Choosing moments to bound the energy of a five-site piece of the triangular lattice in the Hubbard model

The sites, with one orbital each, lie on a triangular grid:

 1   2   3
   4   5

The seven nearest-neighbour bonds are 1–2–3, 4–5, 1–4, 2–4, 2–5 and 3–5. The Hamiltonian is H = −t Σ hᵢⱼ + U Σ nᵢ↑nᵢ↓, where hᵢⱼ = Σσ (c†ᵢσ cⱼσ + h.c.) hops along a bond. Here t = 1 and U = 4, so energies are in units of t.

E₀ is the lowest energy of this finite lattice model with three electrons. Which of 10 families of constraints raise a lower bound on it most cheaply?

Bounds are rounded outwards (lower ones down, upper ones up), and in the table of candidates, shares between 1.5% and 2% are rounded down. Unless stated otherwise, gaps and percentages come from the printed numbers.

The one-electron levels are −2.935, −0.618, 0.463, 1.473 and 1.618, so three free electrons leave an open shell, with one in the orbital at −0.618, at a total of −6.49. With the interaction, the best determinant found gives E₀ ≤ −5.06689, and a numerical eigenvector of spin 1/2 over 50 determinants gives E₀ ≤ −5.45133. Their difference, 0.38444, serves as the correlation energy.

A ground state chosen with total Sᶻ = ½ makes the matrix ⟨A†B⟩ positive semidefinite for A, B in any list of operators, and has ⟨A†(Σnᵢ − 3)⟩ = ⟨A†(Sᶻ − ½)⟩ = 0, so the least ⟨H⟩ under these conditions is a lower bound. The first list has 1, cᵢσ, nᵢ, nᵢ↑nᵢ↓, cᵢ↑cᵢ↓, the spins Sᵢ and their adjoints. Operators that lead to an impossible sector are set to annihilate the state. Averaging over the symmetry (1↔3, 4↔5) leaves 81 unknown moments, and the bound is −6.48891, which up to rounding is no better than dropping the interaction. No state has the optimal moments found. They make site 2 empty, single and double with probabilities p₀ = 0.375, p₁ = 0.625 and p₂ = 0.000, for which Cauchy–Schwarz limits √(⟨h₁₂⟩² + ⟨h₂₃⟩² + ⟨h₂₄⟩² + ⟨h₂₅⟩²) to √(8p₁)(√p₀ + √p₂) = 1.37, yet they have √(0.784² + 0.784² + 1.051² + 1.051²) = 1.85.

At site 4 the equations of motion are
  [c₄↑, H] = −c₁↑ − c₂↑ − c₅↑ + 4n₄↓c₄↑,
  [n₄↓c₄↑, H] = 4n₄↓c₄↑ − (n₄↓c₁↑ − S⁻₄c₁↓ + c†₁↓c₄↑c₄↓) − (n₄↓c₂↑ − S⁻₄c₂↓ + c†₂↓c₄↑c₄↓) − (n₄↓c₅↑ − S⁻₄c₅↓ + c†₅↓c₄↑c₄↓).
They suggest some of these 10 candidates, each taken together with adjoints, spin-rotated images and i ↔ j:
- Hubbard operators: nᵢ↓cᵢ↑ on the 5 sites
- bond hops: c†ᵢσ cⱼσ′ on the 7 bonds
- spin-dressed electrons: Sᶻᵢcⱼ↑ + S⁻ᵢcⱼ↓ on the 7 bonds
- charge-dressed electrons: nᵢcⱼ↑ on the 7 bonds
- spin twists: Sᵢ×Sⱼ on the 7 bonds
- distant spin dressings: Sᶻᵢcₖ↑ + S⁻ᵢcₖ↓ on the 3 pairs i, k two bonds apart
- distant charge dressings: nᵢcₖ↑ on the 3 pairs i, k two bonds apart
- two-site density matrices: ρ ⪰ 0 on the 7 bonds
- three-site density matrices: ρ ⪰ 0 on the 8 connected triples
- stationarity conditions: ⟨[H, A†B]⟩ = 0, true of any eigenstate, for A and B of the form cᵢ↑ or nᵢ↓cᵢ↑

Each round tries every candidate left. The table gives the share of the remaining gap that it closes, and in brackets the moments that it adds. Of those that close at least 2% and a third of the round's largest share, the best per added moment is kept. A row ends when its family is kept. We stop after five rounds. Figures for sets whose bounds aren't printed use unrounded values.

candidate | round 1 | round 2 | round 3 | round 4 | round 5
Hubbard operators | 84% (32) | 82% (10)
bond hops | 90% (171) | 81% (157) | 31% (157) | 37% (142) | 21% (95)
spin-dressed electrons | 0% (153) | 22% (131) | 72% (164) | 78% (213)
charge-dressed electrons | 23% (135) | 46% (113) | 45% (137) | 68% (191) | 90% (201)
spin twists | 0% (38) | 1.6% (38) | 0% (38) | 0% (38) | 0% (24)
distant spin dressings | 0% (43) | <0.1% (43) | 33% (51)
distant charge dressings | 0% (40) | 12% (40) | 13% (48) | 26% (60) | 35% (95)
two-site density matrices | 64% (22)
three-site density matrices | 94% (719) | 82% (697) | 91% (687) | 91% (667) | 94% (526)
stationarity conditions | 0% (36) | 3% (30) | 7% (27) | 11% (27) | 3% (27)

round | added | moments | largest block | seconds for the kept set | E₀ ≥ | gap/correlation energy
1 | two-site density matrices | 103 | 8 | 0.08 | −5.82119 | 96%
2 | Hubbard operators | 113 | 8 | 0.1 | −5.51689 | 17%
3 | distant spin dressings | 164 | 9 | 0.1 | −5.49497 | 11%
4 | spin-dressed electrons | 377 | 16 | 0.3 | −5.46110 | 2.5%
5 | charge-dressed electrons | 578 | 22 | 1.1 | −5.45232 | 0.26%

The spin-dressed electrons work together with the two-site density matrices: they raise the bound by under 0.001 in round 1, but by 0.080 in round 2. Once the spin-dressed electrons are in, the gain from three-site density matrices falls from 0.040 to 0.009. Leaving one family out of the final set multiplies its gap by 1.69 (two-site density matrices), 76 (Hubbard operators), 2.6 (distant spin dressings), 14 (spin-dressed electrons) and 9.9 (charge-dressed electrons).

Here are some uncertified moments of the optima found, beside the symmetry-averaged trial state's. Spin correlations are left out where the energy needn't fix them yet.

moment | round 1 | round 2 | round 5 | trial state
⟨n₁⟩ | 0.619 | 0.629 | 0.636 | 0.636
⟨n₂⟩ | 0.611 | 0.603 | 0.605 | 0.605
⟨n₄⟩ | 0.576 | 0.569 | 0.562 | 0.561
⟨n₁↑n₁↓⟩ | 0.016 | 0.020 | 0.024 | 0.024
⟨n₂↑n₂↓⟩ | 0.029 | 0.046 | 0.049 | 0.049
⟨n₄↑n₄↓⟩ | 0.014 | 0.031 | 0.036 | 0.036
⟨h₁₂⟩ | 0.698 | 0.758 | 0.732 | 0.732
⟨h₁₄⟩ | 1.028 | 1.006 | 1.017 | 1.017
⟨h₂₄⟩ | 0.993 | 0.946 | 0.988 | 0.989
⟨h₄₅⟩ | 0.731 | 0.690 | 0.658 | 0.657
⟨S₁·S₂⟩ | – | – | −0.073 | −0.073
⟨S₁·S₄⟩ | – | – | −0.126 | −0.126
⟨S₂·S₄⟩ | – | – | −0.135 | −0.135
⟨S₄·S₅⟩ | – | – | −0.039 | −0.039

With the multipliers checked in interval arithmetic, the families kept give −5.45232 ≤ E₀ ≤ −5.45133. For other values of U, here is the bracket with the first list and Hubbard operators, and the share of it that one more family closes.

U | −8 | −2 | 1 | 2 | 8 | 16
E₀ ≤ | −11.763 | −7.392 | −6.147 | −5.868 | −4.963 | −4.542
E₀ ≥ | −12.508 | −7.504 | −6.167 | −5.932 | −5.303 | −5.060
bond hops | 44% | 68% | 64% | 62% | 52% | 48%
spin-dressed electrons | 44% | 64% | 75% | 75% | 74% | 74%
charge-dressed electrons | 63% | 77% | 74% | 70% | 61% | 60%
spin twists | 0% | 0% | 0% | 0% | 0% | 0%
distant spin dressings | 12% | 32% | 54% | 56% | 50% | 35%
distant charge dressings | 22% | 26% | 26% | 24% | 16% | 12%
two-site density matrices | 49% | 61% | 63% | 63% | 55% | 44%
three-site density matrices | 92% | 97% | 97% | 97% | 96% | 95%
stationarity conditions | 9% | 4% | 3% | 3% | 10% | 15%